Li₃Be¹²⁺ as an irregular cluster: a lower bound from the local energy, built term by term

An electron moves around these fixed nuclei, with positions (x, y, z) in bohr:
  1: charge 4 at (0.3, −0.01, 0.06)
  2: charge 3 at (−0.02, 0.29, −0.1)
  3: charge 3 at (−0.14, −0.32, −0.08)
  4: charge 3 at (−0.54, 0.08, 0.04)
E is the ground-state energy. In atomic units, without the constant repulsion between the nuclei, H = −∇²/2 + V, where V is the sum over the nuclei of −(charge)/(distance from the nucleus). Write Δ for ∇².
A variational calculation with many Gaussians gives E ≈ −25.60 (computed). The task is to prove a lower bound without a basis set.

Terms that are alike share a coefficient, and are written as sums:
  Σ_A is over nucleus 1
  Σ_B is over nucleus 2
  Σ_C is over nucleus 3
  Σ_D is over nucleus 4
  Σ_K is over the pair (1, 2), 0.47 apart
  Σ_L is over the pair (1, 3), 0.56 apart
  Σ_M is over the pair (2, 3), 0.62 apart
  Σ_N is over the pair (2, 4), 0.58 apart
  Σ_O is over the pair (3, 4), 0.58 apart
  Σ_T is over the triple (1, 2, 3)
Inside a sum, a, b and d are the electron's distances from the first, second and third nucleus. So |∇a| = 1 and Δa = 2/a, and c = ∇a·∇b is the cosine of the angle between the directions to the two nuclei. Also r² = x² + y² + z².

The local energy of φ = exp(−S) is
  W = Hφ/φ = V + ΔS/2 − |∇S|²/2.
For any state ψ, integration by parts gives ⟨ψ|H − W|ψ⟩ = ∫|∇ψ − ψ∇φ/φ|²/2 ≥ 0, so E ≥ inf W (Barta's inequality). Here S must be finite inside the region. It may have cusps, but no kink across a surface, which would add a delta function to W. W is concave in the coefficients of S, so optimizing them is a convex problem with one constraint for each configuration, and only a few constraints are active. Adding a multiple of f to S changes W at the rate Δf/2 − ∇S·∇f. It can raise the best bound by at most its coefficient times the sum of these rates, weighted by the active constraints' Lagrange multipliers. Limits are for ε → 0⁺. Where W diverges, the constraint is that its leading coefficient is not negative, and the rates are those of that coefficient. The rates use the printed coefficients. Multipliers and optimized values are only computed. The multipliers add up to 1, apart from those where W diverges, and negligible ones are left out. “Proved” means that W ≥ the bound was verified for all configurations by interval arithmetic on boxes, with 1/r as a coordinate far away, and with each pole bounded through its coefficient. Proved bounds are rounded down, and the gaps and their percentages come from the bounds and E as printed.

Start with S = α Σ_A(a) + β Σ_B(a) + γ Σ_C(a) + δ Σ_D(a), a product of orbitals on all the nuclei. W's poles at the nuclei must not be negative, so α ≥ 4, β ≥ 3, γ ≥ 3 and δ ≥ 3. But far away all the ∇a are parallel, so |∇S|² tends to at least 169, and the best bound is only −169/2. S needs each cusp only near its own nucleus.

Each new term comes from a scan of simple ones, with additive constants sized from the variational calculation. Every candidate in turn is added, with all the coefficients roughly optimized, and one is picked by how close its bound comes to the computed E, with a penalty for a long formula. The other candidates shown are sampled afterwards, favouring those that gain, but leaving out any that beat it or nearly tie. Pairs of the candidates shown are tried too, though some may be skipped. A pair is kept only if it looks clearly better than those tried that include the term picked and have no tiny coefficient. The search also tries dropping a term that it added earlier. These tries are reported only when they are adopted.

Round 1. About 430 candidates are tried for a term ηf, including these:
  f = Σ_M((a − b)⁴), Δf = Σ_M(8(a − b)³/a − 8(a − b)³/b + 24(1 − c)(a − b)²).
  f = Σ_C(ln(0.3 + a)), Δf = Σ_C(2/(a(0.3 + a)) − 1/(0.3 + a)²).
  f = Σ_T(ln(a + b + d)).
  f = Σ_N((a − b)³), Δf = Σ_N(−6a²/b + 30a + 6b²/a − 30b − 12ac + 12bc).
  f = ln(1.5 Σ_A(exp(−3a)) + Σ_B(exp(−3a)) + Σ_C(exp(−3a)) + Σ_D(exp(−3a))).
With all the coefficients optimized again:
  f | best η | bound
  Σ_M((a − b)⁴) | −3.8 | −41.3
  Σ_C(ln(0.3 + a)) | 0.71 | −64.3
  Σ_T(ln(a + b + d)) | 0.59 | −72.3
  Σ_N((a − b)³) | no gain (meaning under about 1% of what is left to gain)
  ln(1.5 Σ_A(exp(−3a)) + Σ_B(exp(−3a)) + Σ_C(exp(−3a)) + Σ_D(exp(−3a))) | −1.6 | −26.5
Keep ln(1.5 Σ_A(exp(−3a)) + Σ_B(exp(−3a)) + Σ_C(exp(−3a)) + Σ_D(exp(−3a))), so that S = α Σ_A(a) + β Σ_B(a) + γ Σ_C(a) + δ Σ_D(a) + η ln(1.5 Σ_A(exp(−3a)) + Σ_B(exp(−3a)) + Σ_C(exp(−3a)) + Σ_D(exp(−3a))).
With η = −1.6, δ = 0.08, γ = 0.2, β = 0.4 and α = 0.58, E ≥ −26.55 is proved, which leaves a gap of 0.95 to the computed E.
At the optimum, the active constraints are:
  (1) (−0.1, 0.08, −0.26), 0.28 from nucleus 2: multiplier 0.5
  (2) (0.39, −0.06, 0.11), 0.11 from nucleus 1: multiplier 0.23
  (3) (−0.06, 0.02, 0.15), 0.37 from nuclei 1 and 2: multiplier 0.18
  (4) (−0.1, 0.38, −0.18), 0.14 from nucleus 2: multiplier 0.09

Round 2. About 390 candidates are tried for a term ζf, including these:
  f = Σ_L(b/(1 + a)), Δf = Σ_L(2/(b(1 + a)) − 2b/(a(1 + a)²) − 2c/(1 + a)² + 2b/(1 + a)³).
  f = Σ_K(ln(a + b)), Δf = Σ_K(2/(a(a + b)) + 2/(b(a + b)) − 2(1 + c)/(a + b)²).
  f = Σ_L(b/(0.3 + a)), Δf = Σ_L(2/(b(0.3 + a)) − 2b/(a(0.3 + a)²) − 2c/(0.3 + a)² + 2b/(0.3 + a)³).
One more from the sample is left out, because its weighted sum of rates is unreliable.
With all the coefficients optimized again:
  f | rates at (1), (2), (3), (4) | weighted sum | best ζ | bound
  Σ_L(b/(1 + a)) | 0.93, −3.6, 0.95, −0.90 | −0.27 | −0.16 | −26.51
  Σ_K(ln(a + b)) | −2.0, −5.3, −0.057, −5.5 | −2.7 | −0.097 | −26.33
  Σ_L(b/(0.3 + a)) | 2.37, −11.4, 2.60, −0.0588 | −0.97 | no gain
Keep Σ_K(ln(a + b)), so that S = α Σ_A(a) + β Σ_B(a) + γ Σ_C(a) + δ Σ_D(a) + η ln(1.5 Σ_A(exp(−3a)) + Σ_B(exp(−3a)) + Σ_C(exp(−3a)) + Σ_D(exp(−3a))) + ζ Σ_K(ln(a + b)).
With ζ = −0.1, η = −1.63, δ = 0.15, γ = 0.25, β = 0.44 and α = 0.63, E ≥ −26.35 is proved, which leaves a gap of 0.75.
At the optimum, the active constraints are:
  (1) (−0.01, 0.11, 0.07), 0.25 from nucleus 2: multiplier 0.42
  (2) (−0.25, −0.47, −0.11), 0.19 from nucleus 3: multiplier 0.25
  (3) (0, 0.07, −0.29), 0.29 from nucleus 2: multiplier 0.16
  (4) (0.41, −0.01, 0.09), 0.11 from nucleus 1: multiplier 0.14
  (5) (−0.06, 0.42, −0.17), 0.15 from nucleus 2: multiplier 0.03

Round 3. About 390 candidates are tried for a term κf, including these:
  f = x/(0.3 + r²), Δf = 8r²x/(0.3 + r²)³ − 10x/(0.3 + r²)².
  f = Σ_D(a²/(0.3 + a)), Δf = Σ_D(6/(0.3 + a) − 6a/(0.3 + a)² + 2a²/(0.3 + a)³).
  f = (x³ − 3xy²)/(0.3 + r²)², Δf = −36x³/(0.3 + r²)³ + 108xy²/(0.3 + r²)³ + 24r²x³/(0.3 + r²)⁴ − 72r²xy²/(0.3 + r²)⁴.
  f = Σ_O((a − b)³), Δf = Σ_O(−6a²/b + 30a + 6b²/a − 30b − 12ac + 12bc).
  f = Σ_K(ln(0.1 + (a − b)²)), Δf = Σ_K(4(a − b)/(a(0.1 + (a − b)²)) − 4(a − b)/(b(0.1 + (a − b)²)) + 4(1 − c)/(0.1 + (a − b)²) + 8(a − b)²(c − 1)/(0.1 + (a − b)²)²).
  f = Σ_K(a/(1 + b)), Δf = Σ_K(2/(a(1 + b)) − 2a/(b(1 + b)²) − 2c/(1 + b)² + 2a/(1 + b)³).
With all the coefficients optimized again:
  f | rates at (1), (2), (3), (4), (5) | weighted sum | best κ | bound
  x/(0.3 + r²) | 3.4, 2.3, 0.30, −9.3, 1.6 | 0.80 | 0.029 | −26.32
  Σ_D(a²/(0.3 + a)) | 2.5, −1.4, −0.17, −4.3, −0.80 | 0.047 | 0.52 | −26.30
  (x³ − 3xy²)/(0.3 + r²)² | −0.56, −13, −0.011, −15, −5.6 | −5.8 | −0.031 | −26.19
  Σ_O((a − b)³) | −0.24, −0.65, −0.45, −0.049, 0.14 | −0.34 | −0.054 | −26.32
  Σ_K(ln(0.1 + (a − b)²)) | 19, 3.0, 1.1, −19, −13 | 5.9 | 0.0099 | −26.30
  Σ_K(a/(1 + b)) | 1.2, −1.4, −0.81, 1.7, −3.6 | 0.15 | 0.44 | −26.29
Keep (x³ − 3xy²)/(0.3 + r²)², so that S = α Σ_A(a) + β Σ_B(a) + γ Σ_C(a) + δ Σ_D(a) + η ln(1.5 Σ_A(exp(−3a)) + Σ_B(exp(−3a)) + Σ_C(exp(−3a)) + Σ_D(exp(−3a))) + ζ Σ_K(ln(a + b)) + κ(x³ − 3xy²)/(0.3 + r²)².
With κ = −0.03, ζ = −0.11, η = −1.6, δ = 0.13, γ = 0.26, β = 0.52 and α = 0.67, E ≥ −26.22 is proved, which leaves a gap of 0.62.

So far, S = 0.67 Σ_A(a) + 0.52 Σ_B(a) + 0.26 Σ_C(a) + 0.13 Σ_D(a) − 1.6 ln(1.5 Σ_A(exp(−3a)) + Σ_B(exp(−3a)) + Σ_C(exp(−3a)) + Σ_D(exp(−3a))) − 0.11 Σ_K(ln(a + b)) − 0.03(x³ − 3xy²)/(0.3 + r²)²
gives E ≥ −26.22. The gap is 2.4% of the binding energy, −E.

The search went further. Those steps are left out, as each gained little or was not proved, but they did lead to a better bound. The best one proved is E ≥ −26.16, which leaves a gap of 0.56, and comes from
  S = 0.7 Σ_A(a) + 0.54 Σ_B(a) + 0.28 Σ_C(a) + 0.15 Σ_D(a) − 1.6 ln(1.5 Σ_A(exp(−3a)) + Σ_B(exp(−3a)) + Σ_C(exp(−3a)) + Σ_D(exp(−3a))) − 0.12 Σ_K(ln(a + b)) − 0.022(x³ − 3xy²)/(0.3 + r²)² + 0.04 Σ_O(1/(a + b)).